Random springs in a harmonic edge-centred honeycomb lattice: the zero-point energy

Atoms of mass 1 (A) and 1/2 (B) on the infinite edge-centred honeycomb lattice (A sites at the corners of hexagons and B sites on their edges) have one displacement x each. An A site (2/5 of all) has 3 neighbours, and a B site has 2 neighbours. A bond costs ½K(x_i − x_j)², with K = 1. Independently, with probability 1/5, each bond has its stiffness multiplied by 9.
Bound the quantum ground-state energy per atom, e, with ħ = 1.

Bounds and ranges, including those in percent, are rounded outwards (lower ends down, upper ends up). Gaps and other percentages come from the printed bounds.

Let ξ = 1 or 9 be the factor on a bond's stiffness, so that ξ_k = ⟨ξᵏ⟩ = 2.6, 17, 146.6, 1313, 11810.6. With D the force-constant matrix in mass-weighted coordinates, e = ½ tr √D per atom. This is 0.8801 to 0.8803 if every ξ = 1, and 2.6405 to 2.6408 if every ξ = 9. It is jointly concave in the ξ's and, as a trace norm, jointly convex in their square roots. By Jensen's inequality, the uniform crystal with ξ = 2.6 gives e ≤ 1.420, and that with ξ = 1.96 = ⟨√ξ⟩² gives e ≥ 1.232. The latter is also the energy of two pure domains, up to rounding.

At most μ₀ = 1 mode per atom can have ω > 0. The moments μ_k = tr Dᵏ per atom are sums over closed walks on the springs. Staying on one has the weight K(1/m_i + 1/m_j), and stepping to another at the same atom ±K/m. Using one bond j times brings a factor ξ_j:
μ₁ = 3.6ξ₁ = 9.36
μ₂ = 10.8ξ₂ + 7.2ξ₁² = 232.272
μ₃ = 32.4ξ₃ + 64.8ξ₁ξ₂ + 2.4ξ₁³ = 7656.1824
μ₄ = 97.2ξ₄ + 259.2ξ₁ξ₃ + 151.2ξ₂² + 72ξ₁²ξ₂ = 278391.312
μ₅ = 291.6ξ₅ + 972ξ₁ξ₄ + 1296ξ₂ξ₃ + 432ξ₁²ξ₃ + 444ξ₁ξ₂² + 48ξ₁³ξ₂ = 10768158.288

Now 2e sums ω over the modes, and μ_k sums ω²ᵏ. By Hölder's inequality, e ≤ ½√(μ₀μ₁) ≤ 1.5298 and e ≥ ½√(μ₁³/μ₂) ≥ 0.9394. Polynomials that are nonnegative for ω ≥ 0 and have no odd power beyond ω, summed over the modes, do better:
(ω − 2)²(ω − 6)²(ω² + 16ω + 76) = ω⁶ − 92ω⁴ + 3760ω² − 12288ω + 10944 ≥ 0, so 24576e ≤ 10944μ₀ + 3760μ₁ − 92μ₂ + μ₃, or e ≤ 1.3194.
ω(ω − 3)²(ω − 6)²(11ω³ + 198ω² + 1251ω + 2916) = 11ω⁸ − 1026ω⁶ + 33291ω⁴ − 539460ω² + 944784ω ≥ 0, so 1889568e ≥ 539460μ₁ − 33291μ₂ + 1026μ₃ − 11μ₄, or e ≥ 1.1165.

Such polynomials with n double roots need the moments up to μ_2n, and the best roots are Gauss nodes. The moments are exact, from an expansion in the fluctuations of ξ with the listed number of terms.
n | μ_2n/μ_(2n−1) | terms | e ≥ | e ≤ | gap/upper bound | seconds from n − 1 to n
2 | 36.4 | 79 | 1.118 | 1.319 | 15% | 0.002
3 | 40.7 | 300 | 1.206 | 1.294 | 6.8% | 0.003
4 | 43.9 | 1078 | 1.221 | 1.280 | 4.6% | 0.007
5 | 46.0 | 3740 | 1.233 | 1.273 | 3.1% | 0.02
6 | 47.3 | 12739 | 1.2429 | 1.2690 | 2.1% | 0.05
8 | 48.8 | 143517 | 1.2522 | 1.2663 | 1.1% | 0.7
10 | 49.8 | 1589636 | 1.2567 | 1.2650 | 0.66% | 11
In all, 1.2567 ≤ e ≤ 1.2650.

The random mixture lies 1.9% to 2.7% above two pure domains. At other probabilities, with n = 9:
probability | μ₁ | μ₂ | e ≥ | e ≤ | excess over domains
0.1 | 6.48 | 120.528 | 1.0656 | 1.0755 | 0.8% to 1.9%
0.25 | 10.8 | 291.6 | 1.3494 | 1.3595 | 2.1% to 3.0%
0.5 | 18 | 622.8 | 1.8069 | 1.8156 | 2.6% to 3.2%
0.75 | 25.2 | 1011.6 | 2.2398 | 2.2456 | 1.7% to 2.1%
0.9 | 29.52 | 1272.528 | 2.4839 | 2.4878 | 0.7% to 1.0%